A ±J spin glass on the square lattice, repeating every 20 sites

The infinite square lattice consists of the integer points (x, y), with metric R² = x² + y². Spins σ = ±1 have H = −Σ J σσ′, with bonds on the pairs at R² = 1. The couplings have periods (5,0) and (0,4). Counting x from 0 along each row, the rows y = 0 to 3 of a cell are abcde, fghij, klmno, pqrst. Two letters name a bond, which may cross into the next cell. Unless listed, J = 1.

Sample 1: J = −1 on di, fg, gh, lm.
Sample 2: J = −1 on ab, ap, de, fg, kp, lm, lq, no, ns, ot, qr.
Sample 3: J = −1 on bq, ds, fg.
Sample 4: J = −1 on af, bc, bq, ch, cr, de, ej, et, gl, ij, kl, ko, kp, lq, qr.

Bound each sample's ground-state energy per cell, E₀, over all configurations of the infinite lattice.

Per cell, E = −S + 2W, where S is the sum of the strengths |J|, and W is that sum over the broken (positive) terms. A loop with a negative product of J is frustrated: it must break a bond. If such loops are weighted so that those through each term add to at most its strength, their total weight is at most W. Those tried here repeat no letter, and loops must close in the infinite lattice.

Sample 1 has S = 40. Its shortest candidates have 4 terms (abgf, bchg, cdih, deji, fglk, lmrq), and the best weights give W ≥ 4.
The certificate puts weight 1 on bchg, deji, fglk, lmrq. So E₀ ≥ −40 + 2·4 = −32.
Setting σ = +1 on the whole cell breaks di, fg, gh, lm, so W = 4 and E₀ = −32. A ground state can break terms with spare strength only at zero density, and here these are ab, ae, af, ap, bq, cd, cr, ds, et, fj, hi, hm, in, jo, ko, kp, mn, no, ns, ot, pq, pt, rs, st.

Sample 2 has S = 40. Its shortest candidates have 4 terms (aetp, bcrq, deji, dets, fglk, ghml, ijon, lmrq, mnsr, nots), and the best weights give W ≥ 5.
The certificate puts weight 1 on bcrq, dets, fglk, ijon, mnsr. So E₀ ≥ −40 + 2·5 = −30.
Setting σ = +1 only on a, e, f, j, k, l, o breaks et, gl, ij, ns, qr, so W = 5 and E₀ = −30. Strength is spare on ab, ae, af, ap, bg, cd, ch, di, ej, fj, gh, hi, hm, ko, kp, lm, lq, ot, pq, pt.

Sample 3 has S = 40. Its shortest candidates have 4 terms (abgf, abqp, bcrq, cdsr, dets, fglk), and the best weights give W ≥ 3.
The certificate puts weight 1 on bcrq, dets, fglk. So E₀ ≥ −40 + 2·3 = −34.
Setting σ = +1 on the whole cell breaks bq, ds, fg, so W = 3 and E₀ = −34.

Sample 4 has S = 40. Its shortest candidates have 4 terms (abgf, abqp, aetp, cdih, cdsr, deji, fjok, ghml, ijon, klqp), and the best weights give W ≥ 7.
The certificate puts weight 1 on abgf, aetp, cdsr, deji, fjok, ghml, klqp. So E₀ ≥ −40 + 2·7 = −26.
Setting σ = +1 only on c, d, f, j, k, q breaks di, ds, et, fg, gl, jo, pq, so W = 7 and E₀ = −26. Strength is spare on bc, bq, ch, hi, in, mn, mr, no, ns, ot, qr, st.

All this took 0.3 s, with the cell's loops already listed.